The Ising ferromagnet in a field on a three-dimensional net with coordination 3, 4 and 7, from its Lee–Yang zeros

The infinite net has sites A, B and C in each cell (r₁,r₂,r₃). The bonds are A–B, A–C, A–C(1,0,0), A–C(0,−1,0), B–C, B–C(1,0,0), C–C(0,0,1) and their translates, where a bare letter means cell 0. Relative to all spins up, each bond of unlike spins has weight u = e^(−2βJ) = 2/3, and each down spin z = e^(−2βh) = 2/3. Bound p = lim (ln Z)/N per site.

Bounds, including that on the zeros' angle, are rounded outwards (lower ones down, upper ones up). Gaps come from the printed numbers.

By Lee and Yang all zeros lie at z = e^(iθ), so p is the mean of g(x) = ½ ln(1/9 + (2/3)x) over x = 2 − 2cos θ in [0, 4], and g's derivatives alternate in sign. The cluster expansion p = Σ bₖzᵏ gives cₖ = ⟨cos kθ⟩ = −k bₖ, and then ⟨x⟩ = 2 − 2c₁, ⟨x²⟩ = 6 − 8c₁ + 2c₂, and so on.

A cell has one site of coordination 3, one site of coordination 4 and one site of coordination 7, seven bonds, two triangles and one four-ring. Expanding the density of down spins on Weitz's tree of self-avoiding walks gives, per cell of three sites:
3b₁ = u³ + u⁴ + u⁷, so c₁ ≈ −0.1841
3b₂ = u⁵ − (1/2)u⁶ − u⁷ + (3/2)u⁸ + 3u⁹ − 2u¹⁰ − 3u¹¹ + u¹² − (3/2)u¹⁴, so c₂ ≈ −0.06602
3b₃ = u⁸ + (1/3)u⁹ + 6u¹⁰ − (47/3)u¹² − u¹³ + 18u¹⁴ − 6u¹⁵ − 21u¹⁶ + 8u¹⁷ + 12u¹⁸ − 4u¹⁹ + (10/3)u²¹, so c₃ ≈ −0.05694
3b₄ = 2u⁹ + (7/2)u¹⁰ + u¹¹ − (9/4)u¹² − 15u¹³ − (39/2)u¹⁴ + 53u¹⁵ + (175/4)u¹⁶ − 135u¹⁷ − (141/2)u¹⁸ + 181u¹⁹ + 60u²⁰ − 155u²¹ + (23/2)u²² + 117u²³ − (67/2)u²⁴ − 49u²⁵ + 15u²⁶ − (35/4)u²⁸, so c₄ ≈ −0.05724
3b₅ = u⁹ + 4u¹¹ + u¹² − 15u¹³ + (91/5)u¹⁵ + 31u¹⁶ + 69u¹⁷ − 201u¹⁸ − 473u¹⁹ + (2386/5)u²⁰ + 1036u²¹ − 860u²² − 1278u²³ + 1374u²⁴ + 1183u²⁵ − 1471u²⁶ − 693u²⁷ + 1048u²⁸ + 38u²⁹ − 600u³⁰ + 141u³¹ + 201u³² − 56u³³ + (126/5)u³⁵, so c₅ ≈ −0.03748
The next cₖ are about −0.0326, −0.0309, −0.0204.

For k = 0, 1, …, the moments mₖ = ⟨xᵏ⟩ begin 1, 15538/6561, then about 7.34090, 24.8452, 87.7206, 317.540. The means of (4 − x)xᵏ begin 10706/6561, then about 2.13204, 4.51844, 11.6601, 33.3431. These means, and the rules and series below, use the unrounded cₖ.

A Gauss, Radau or Lobatto rule replaces the spectrum by a few weighted nodes with the same moments up to order K, fixing none, one or both ends of x's range as nodes. The others are the roots of a polynomial that is orthogonal under the weight which vanishes at those ends. The rule integrates a Hermite interpolant of g, whose remainder has one sign, so rules with a node at 0 give lower bounds and the others upper bounds.
K = 1: Lobatto gives 0.4079 g(0) + 0.5921 g(4) ≈ −0.448 + 0.302, so p ≥ −0.146.
   Gauss gives g(2.368), so p ≤ 0.263.
K = 2: Radau gives 0.2360 g(0) + 0.7640 g(3.100) ≈ −0.259 + 0.297, so p ≥ 0.038.
   Radau gives 0.60583 g(1.3066) + 0.39417 g(4) ≈ −0.005 + 0.201, so p ≤ 0.196.
K = 3: Lobatto gives 0.15644 g(0) + 0.53491 g(2.1193) + 0.30865 g(4) ≈ −0.1719 + 0.1127 + 0.1577, so p ≥ 0.098.
   Gauss, from the roots of x² − 4.3064x + 2.8576, gives 0.4194 g(0.8195) + 0.5806 g(3.487) ≈ −0.0879 + 0.2584, so p ≤ 0.171.
K = 4: Radau, from the roots of x² − 5.1223x + 5.3867, gives 0.1108 g(0) + 0.40265 g(1.4782) + 0.48656 g(3.644) ≈ −0.1217 + 0.0186 + 0.2268, so p ≥ 0.123.
   Radau, from the roots of x² − 3.3221x + 1.5716, gives 0.31536 g(0.5713) + 0.44067 g(2.751) + 0.24397 g(4) ≈ −0.112 + 0.147 + 0.125, so p ≤ 0.160.

Gaps are relative to the last row's midpoint, p ≈ 0.147.
K | p ≥ | p ≤ | gap/p
5 | 0.135 | 0.154 | 13%
6 | 0.140 | 0.152 | 8.2%
7 | 0.1440 | 0.1497 | 3.9%
8 | 0.1456 | 0.1489 | 2.2%
These rules and 8 exact moments took 1 s. Up to K = 1 the lower rules don't beat the trivial p ≥ 0. The cluster expansion begins with about 0.12275 + 0.014671 + 0.0056238 + 0.0028266 ≈ 0.1459. Over a range of z, K = 8 gives:
z | p ≥ | p ≤
1/10 | 0.018762 | 0.018763
1/4 | 0.048453 | 0.048455
1/2 | 0.10377 | 0.10406
2/3 | 0.1456 | 0.1489
3/4 | 0.1671 | 0.1755
9/10 | 0.196 | 0.234

The magnetization is M = ⟨(5/9)/(1/9 + (2/3)x)⟩. That function's derivatives have the opposite signs, so the K = 8 rules swap sides and give 0.601 ≤ M ≤ 0.654. The lowest node of the upper rule for p, x = 0.227, proves that zeros come within 0.482 radians of z = 1.